7 repelling beads joined by 6 springs into a star with arms of 1, 1, 1, 1 and 2 springs

Classical beads a to g move in a plane. Each of the springs ab, bc, bd, be, bf, fg has the energy r²/2, and each of the 21 pairs of beads adds 1/r², r being their distance. Springs can cross. Enclose the lowest energy E₀.

Bounds are rounded outwards (lower ones down, upper ones up), the best c down, and energies in other dimensions up. Unless stated otherwise, gaps come from the printed bounds.

For any w > 0, 1/r² ≥ m(w) − wr²/2 with m = √(2w), and equality at w = 2/r⁴. Giving each pair a weight w leaves Σ m(w) plus a quadratic form in the positions, with the matrix Ω = L − L(w), where L is the springs' graph Laplacian and L(w) that of the weights. So Ω ⪰ 0 proves E₀ ≥ Σ m(w).

Equal weights. The degrees are 1, 5, 1, 1, 1, 2, 1, and det(λ − L) = λ(λ − 1)³(λ³ − 9λ² + 19λ − 7). Its lowest nonzero root, 0.46593, must cover the eigenvalue 7w of L(w), so w = 0.06656 (rounded down) and E₀ ≥ 7.66.

Paths. There are 6, 11, 4 pairs at graph distances D = 1, 2, 3. Try w = c/D⁴. By Cauchy–Schwarz a pair's r² is at most D times the sum of r² along a shortest path, so it loads each spring there by c/D³, shared equally among such paths. The loads, divided by c, are
bf: 1 + 5/8 + 4/27 = 1.7731
ab bc bd be: 1 + 4/8 + 1/27 = 1.537
fg: 1 + 1/8 + 4/27 = 1.2731
Loads up to 1 keep Ω ⪰ 0, so c ≈ 0.5640. The unrounded c gives m ≈ 1.0620, 0.2655, 0.1180 and E₀ ≥ 9.76. Testing Ω directly allows c = 0.6839, for 10.75.

Free weights. E is convex in the Gram matrix of the beads, so its minimum in 6 dimensions is easy to find, and its unrounded distances give the best w, here rounded down.
pairs | D | r | w | m | r in 2D
ab bc bd be | 1 | 1.384 | 0.545 | 1.0440 | 1.40–1.43
bf | 1 | 1.465 | 0.434 | 0.9317 | 1.52
fg | 1 | 1.267 | 0.775 | 1.2450 | 1.28
ac ad ae cd ce de | 2 | 2.162 | 0.0916 | 0.4280 | 1.63–2.71
af cf df ef | 2 | 2.289 | 0.0728 | 0.3816 | 1.77–2.81
bg | 2 | 2.733 | 0.0358 | 0.2676 | 2.80
ag cg dg eg | 3 | 3.403 | 0.0149 | 0.1726 | 2.78–4.05
Ω has the diagonal 0.093, 2.35, 0.093, 0.093, 0.093, 0.5, 0.13, and exact elimination finds only the positive pivots 0.09, 0.112, 0.002, 0.001, 0.001, 0.002. So E₀ ≥ 11.40. Weights of 14 digits (<0.01 s) give 11.40, and with the best of 150 descents in 2D,
11.40 ≤ E₀ ≤ 11.97.

Relative to the upper bound, the gap is 36% with equal weights, 18% with paths, 10% with the best c and 4.8% with free weights. The relaxed optimum spans 4 dimensions (numerically), with Σx² = 9.30, 2.34, 2.34, 2.34 along its principal axes. The trial has Σx² = 12.1, 5.00. Of the gap, from unrounded values, 0.1% is the quadratic form Ω, and the tangents lose 99.9%, led by the rows of ac (59.0%), af (30.3%) and ag (9.1%). The best energies found in 1D (17.28) and in 3D (11.55) obey the same bound.